Checking a proposed bound for seven Pauli strings on two qubits

Each site has a spin ½ with Pauli matrices X, Y, Z, and a string is a product of these. A bound on the lowest eigenvalue E₀ is claimed by adding the numbered lines. Is the proof sound, and is the claim true?
  (a) H = −X₁ + Z₁ − 2X₂ − 2Z₁X₂ + 2Y₁X₂ + 2Z₁Z₂ − 2X₁Y₂
    (1) Z₁ − 2X₂ − 2Z₁X₂ ≥ −3, as the strings commute, and their product keeps the three terms from all being negative
    (2) −X₁ + 2Y₁X₂ + 2Z₁Z₂ ≥ −3, as these anticommute
    (3) −2X₁Y₂ ≥ −2
    Claim: E₀ ≥ −8
  (b) H = X₁ + Z₁ + X₂ − Z₁X₂ − Y₁X₂ + Z₁Z₂ + X₁Y₂
    (1) X₁ + Z₁ − Y₁X₂ ≥ −√3, as these anticommute
    (2) X₂ + X₁Y₂ ≥ −1, as when one string is ±1 the rest have mean 0
    (3) −Z₁X₂ + Z₁Z₂ ≥ −√2, as these anticommute
    Claim: E₀ ≥ −1 − √2 − √3
  (c) H = 2X₁ − 2Z₁ − 2X₂ − 2Z₁X₂ + Y₁X₂ + 2Z₁Z₂ + 2X₁Y₂
    (1) Y₁X₂ + 2Z₁Z₂ + 2X₁Y₂ ≥ −3, as one term is frustrated
    (2) 2X₁ − 2Z₁ − 2Z₁X₂ ≥ −2√3, as these anticommute
    (3) −2X₂ ≥ −2
    Claim: E₀ ≥ −5 − 2√3

Proved bounds are rounded outwards (lower ones down, upper ones up). Percentages come from the rounded numbers as printed.

(a) Line by line:
(1) (Z₁)(−X₂) = −Z₁X₂, so when the first two terms are negative the third is positive. The cheapest term to give up leaves −3.
(2) Y₁X₂ and Z₁Z₂ commute, and leave the cross term 2(2Y₁X₂)(2Z₁Z₂) = 8X₁Y₂. The square is 9 + 8X₁Y₂, so the minimum is −√17, not −3.
(3) (−2X₁Y₂)² = 4, so the minimum is −2.
The left sides add up to H. With line (2) corrected, the argument proves only E₀ ≥ −3 − √17 − 2 = −5 − √17 ≥ −9.1232, against the claimed −8.

For an upper bound, take the state (unnormalized, with Z = 1 on ↑):
  (1 + 3i)|↑↑⟩ + (1 + 7i)|↑↓⟩ + 7|↓↑⟩ + i|↓↓⟩ on sites 1 and 2, with ⟨X₁⟩ = 14/55, ⟨Z₁⟩ = 1/11, ⟨X₂⟩ = ⟨Z₁X₂⟩ = 2/5, ⟨X₁Y₂⟩ = 10/11, ⟨Y₁X₂⟩ = −48/55, ⟨Z₁Z₂⟩ = −4/5
This gives ⟨H⟩ = −14/55 + 1/11 − 2·(2/5) − 2·(2/5) + 2·(−48/55) + 2·(−4/5) − 2·(10/11) = −381/55 ≤ −6.9272. That does not contradict the claim.

On any set of mutually anticommuting strings P, Σ⟨P⟩² ≤ 1, because the operator Σ⟨P⟩P has the mean Σ⟨P⟩² and squares to that same number. These inequalities can be added with weights. The weighted sets
  3 × {X₁, Z₁, Y₁X₂}
  2 × {X₁, Z₁X₂, Y₁X₂}
  4 × {X₁, Z₁X₂, Z₁Z₂}
  1 × {X₂, Z₁Z₂}
  5 × {X₂, X₁Y₂}
add up to 9⟨X₁⟩² + 3⟨Z₁⟩² + 6⟨X₂⟩² + 6⟨Z₁X₂⟩² + 5⟨Y₁X₂⟩² + 5⟨Z₁Z₂⟩² + 5⟨X₁Y₂⟩² ≤ 15. By Cauchy–Schwarz, with each squared coupling divided by its coefficient in that sum,
  ⟨H⟩² ≤ 15·(1/9 + 1/3 + 4/6 + 4/6 + 4/5 + 4/5 + 4/5) = 188/3,
so E₀ ≥ −7.9163. The claim is true, though its proof was not sound.

Hence −7.9163 ≤ E₀ ≤ −6.9272, a gap of 14% of the trial energy's depth below the spectrum's mean (at 0). Numerically (uncertified) E₀ ≈ −6.9422, so the lower bound has 98% of the slack.

(b) Line by line:
(1) (X₁ + Z₁ − Y₁X₂)² = 3, so the minimum is −√3.
(2) (X₂ + X₁Y₂)² = 2, so the minimum is −√2, not −1. It is reached where no one string is ±1.
(3) (−Z₁X₂ + Z₁Z₂)² = 2, so the minimum is −√2.
The left sides add up to H. With line (2) corrected, the argument proves only E₀ ≥ −√3 − √2 − √2 = −2√2 − √3 ≥ −4.5605, against the claimed −1 − √2 − √3 ≈ −4.1463.

For an upper bound, take the state:
  |↑↑⟩ + (−1 + 3i)|↑↓⟩ − 6|↓↑⟩ + (3 − i)|↓↓⟩ on sites 1 and 2, with ⟨X₁⟩ = −8/19, ⟨Z₁⟩ = ⟨Z₁Z₂⟩ = −35/57, ⟨X₂⟩ = ⟨X₁Y₂⟩ = −2/3, ⟨Y₁X₂⟩ = ⟨Z₁X₂⟩ = 34/57
This gives ⟨H⟩ = −8/19 − 35/57 − 2/3 − 34/57 − 34/57 − 35/57 − 2/3 = −238/57 ≤ −4.1754. That is below the claimed bound, so the claim is false.

Hence −4.5605 ≤ E₀ ≤ −4.1754, a gap of 9.2% of the trial energy's depth below the spectrum's mean (at 0). Numerically E₀ ≈ −4.1876, so the lower bound has 97% of the slack.

(c) Line by line:
(1) (Y₁X₂)(Z₁Z₂) = X₁Y₂, so when the first two terms are negative the third is positive. The cheapest term to give up leaves −3.
(2) Z₁ and Z₁X₂ commute, and leave the cross term 2(−2Z₁)(−2Z₁X₂) = 8X₂. The square is 12 + 8X₂, so the minimum is −2√5, not −2√3.
(3) (−2X₂)² = 4, so the minimum is −2.
The left sides add up to H. With line (2) corrected, the argument proves only E₀ ≥ −3 − 2√5 − 2 = −5 − 2√5 ≥ −9.4722, against the claimed −5 − 2√3 ≈ −8.4641.

For an upper bound, take the state:
  (4 − i)|↑↑⟩ + 6|↑↓⟩ + (−1 + i)|↓↑⟩ + (−1 − i)|↓↓⟩ on sites 1 and 2, with ⟨X₁⟩ = ⟨X₁Y₂⟩ = −22/57, ⟨Z₁⟩ = 49/57, ⟨X₂⟩ = ⟨Z₁X₂⟩ = 16/19, ⟨Y₁X₂⟩ = 2/57, ⟨Z₁Z₂⟩ = −1/3
This gives ⟨H⟩ = 2·(−22/57) − 2·(49/57) − 2·(16/19) − 2·(16/19) + 2/57 + 2·(−1/3) + 2·(−22/57) = −138/19 ≤ −7.2631. That does not contradict the claim.

The weighted sets
  3 × {X₁, Z₁, Y₁X₂}
  5 × {X₁, Z₁X₂, Z₁Z₂}
  1 × {Z₁, X₁Y₂}
  4 × {X₂, X₁Y₂}
add up to 8⟨X₁⟩² + 4⟨Z₁⟩² + 4⟨X₂⟩² + 5⟨Z₁X₂⟩² + 3⟨Y₁X₂⟩² + 5⟨Z₁Z₂⟩² + 5⟨X₁Y₂⟩² ≤ 13. By Cauchy–Schwarz,
  ⟨H⟩² ≤ 13·(4/8 + 4/4 + 4/4 + 4/5 + 1/3 + 4/5 + 4/5) = 2041/30,
so E₀ ≥ −8.2483. The claim is true, though its proof was not sound.

Hence −8.2483 ≤ E₀ ≤ −7.2631, a gap of 14% of the trial energy's depth below the spectrum's mean (at 0). Numerically E₀ ≈ −7.2915, so the lower bound has 97% of the slack.